Consistent marginals for the spin-½ Heisenberg J₁–J₂ chain with four-spin exchange

Each site n ∈ ℤ has a spin Sₙ of length ½ (ħ = 1), and

H = Σₙ [Sₙ·Sₙ₊₁ + 0.75 Sₙ·Sₙ₊₂ − 2 (Sₙ·Sₙ₊₂)(Sₙ₊₁·Sₙ₊₃)].

Bound the ground-state energy per site, e, by requiring a cluster's density matrix to look translation invariant.

Gaps and percentages come from the printed, rounded numbers, unless stated otherwise.

On S₁…S₇, sharing each term equally among its copies gives

K = (1/6) (S₁·S₂ + S₂·S₃ + S₃·S₄ + S₄·S₅ + S₅·S₆ + S₆·S₇) + (3/20) (S₁·S₃ + S₂·S₄ + S₃·S₅ + S₄·S₆ + S₅·S₇) − (1/2) [(S₁·S₃)(S₂·S₄) + (S₂·S₄)(S₃·S₅) + (S₃·S₅)(S₄·S₆) + (S₄·S₆)(S₅·S₇)],

whose translates add up to H. The sectors of K begin at −0.9100 for total spin ½ (14 multiplets), −0.678 for 3/2 (14), −0.006 for 5/2 (6) and 0.3125 for 7/2 (1). So e ≥ −0.9100 (bounds are verified and rounded outwards). Averaged over translations, the true state has the same reduced density matrix (marginal) on S₁…S₆ and S₂…S₇, and minimizing ⟨K⟩ under that condition raises the bound to −0.8824. To see what matters, each row below requires one more operator to have the same mean on all its copies in the cluster. Each was picked for its gain and simplicity, from up to 13 tried at that step.

operator | copies' means in the previous optimal density matrix | e ≥ | part of the full gain so far | lost if only this row is dropped (from unrounded values)
Sₙ·Sₙ₊₂ | −0.15, −0.43, −0.54, −0.43, −0.15 | −0.8884 | 78% | 27%
Sₙ·Sₙ₊₁ | −0.09, 0.01, −0.04, −0.04, 0.01, −0.09 | −0.8844 | 93% | 21%
Sₙ·Sₙ₊₃ | 0.015, 0.033, 0.033, 0.015 | −0.8824 | 100% | 7%

The multipliers of these conditions add terms that cancel between translates. Rounded, they give the certificate

K′ = 0.15 S₁·S₂ + 0.25 S₂·S₃ + 0.1 S₃·S₄ + 0.1 S₄·S₅ + 0.25 S₅·S₆ + 0.15 S₆·S₇ + 0.4 S₁·S₃ − 0.4 S₂·S₄ + 0.75 S₃·S₅ − 0.4 S₄·S₆ + 0.4 S₅·S₇ − 0.5 (S₁·S₃)(S₂·S₄) − 0.5 (S₂·S₄)(S₃·S₅) − 0.5 (S₃·S₅)(S₄·S₆) − 0.5 (S₄·S₆)(S₅·S₇) − 0.1 S₁·S₄ + 0.1 S₂·S₅ + 0.1 S₃·S₆ − 0.1 S₄·S₇.

The sectors of K′ begin at −0.88391 for total spin ½, −0.762 for 3/2, −0.580 for 5/2 and 0.3125 for 7/2. So e ≥ −0.8840. The last row's −0.8824 uses the multipliers before rounding, in a separate certificate.

Matrix-product states of bond dimension χ give e ≤ −0.590 (χ = 2), −0.725 (χ = 4), −0.768 (χ = 8), −0.774 (χ = 16) and −0.775 (χ = 32). The best product state found has −0.331, so the correlation energy is about 0.444. The table's three lower bounds impose no condition, equal means for the terms of H, and equal marginals. The gap from the third to −0.775 is given relative to the correlation energy.

cluster | states | no condition | terms of H | marginals | gap | time
S₁…S₄ | 16 | −1.704 | −1.6875 | −1.6875 | 206% | 0.01 s
S₁…S₅ | 32 | −1.203 | −0.902 | −0.902 | 29% | 0.03 s
S₁…S₆ | 64 | −1.088 | −0.899 | −0.898 | 28% | 0.05 s
S₁…S₇ | 128 | −0.9100 | −0.884 | −0.8824 | 24% | 0.08 s
S₁…S₈ | 256 | −0.978 | −0.884 | −0.8824 | 24% | 0.06 s
S₁…S₉ | 512 | −0.918 | −0.827 | −0.808 | 7.4% | 0.2 s
S₁…S₁₀ | 1024 | −0.926 | −0.822 | −0.808 | 7.4% | 2 s

Hence −0.808 ≤ e ≤ −0.775. The lower bound comes from the marginals on S₁…S₉, by a separate certificate that is not printed. On S₁…S₁₀, operators outside H close 30% of the gap left at −0.822.

uncertified mean | optimum on 7 spins | on 10 | trial state
Sₙ·Sₙ₊₁ | −0.017 | −0.155 | −0.112
Sₙ·Sₙ₊₂ | −0.494 | −0.343 | −0.370
(Sₙ·Sₙ₊₂)(Sₙ₊₁·Sₙ₊₃) | 0.247 | 0.198 | 0.193
Sₙ·Sₙ₊₃ | 0.014 | 0.150 | 0.086

The optimum has entropy 1.00 bits on S₁…S₇ but 2.00 on S₁…S₆, a drop that no translation-invariant state can have. On S₁…S₁₀ the drop is 1.0 bits.

With coefficient g on O = (Sₙ·Sₙ₊₂)(Sₙ₊₁·Sₙ₊₃), equal marginals within S₁…S₈ and freshly optimized trial states with χ ≤ 16 give:

g | e ≥ | e ≤ | product state | gap | ⟨O⟩ at the optimum | in the trial state
−0.5 | −0.518 | −0.494 | −0.251 | 9.9% | 0.234 | 0.178
−1 | −0.637 | −0.585 | −0.275 | 17% | 0.243 | 0.185
−2 | −0.8824 | −0.774 | −0.331 | 24% | 0.247 | 0.192
−3 | −1.131 | −0.967 | −0.389 | 28% | 0.249 | 0.195
−4 | −1.380 | −1.163 | −0.449 | 30% | 0.249 | 0.196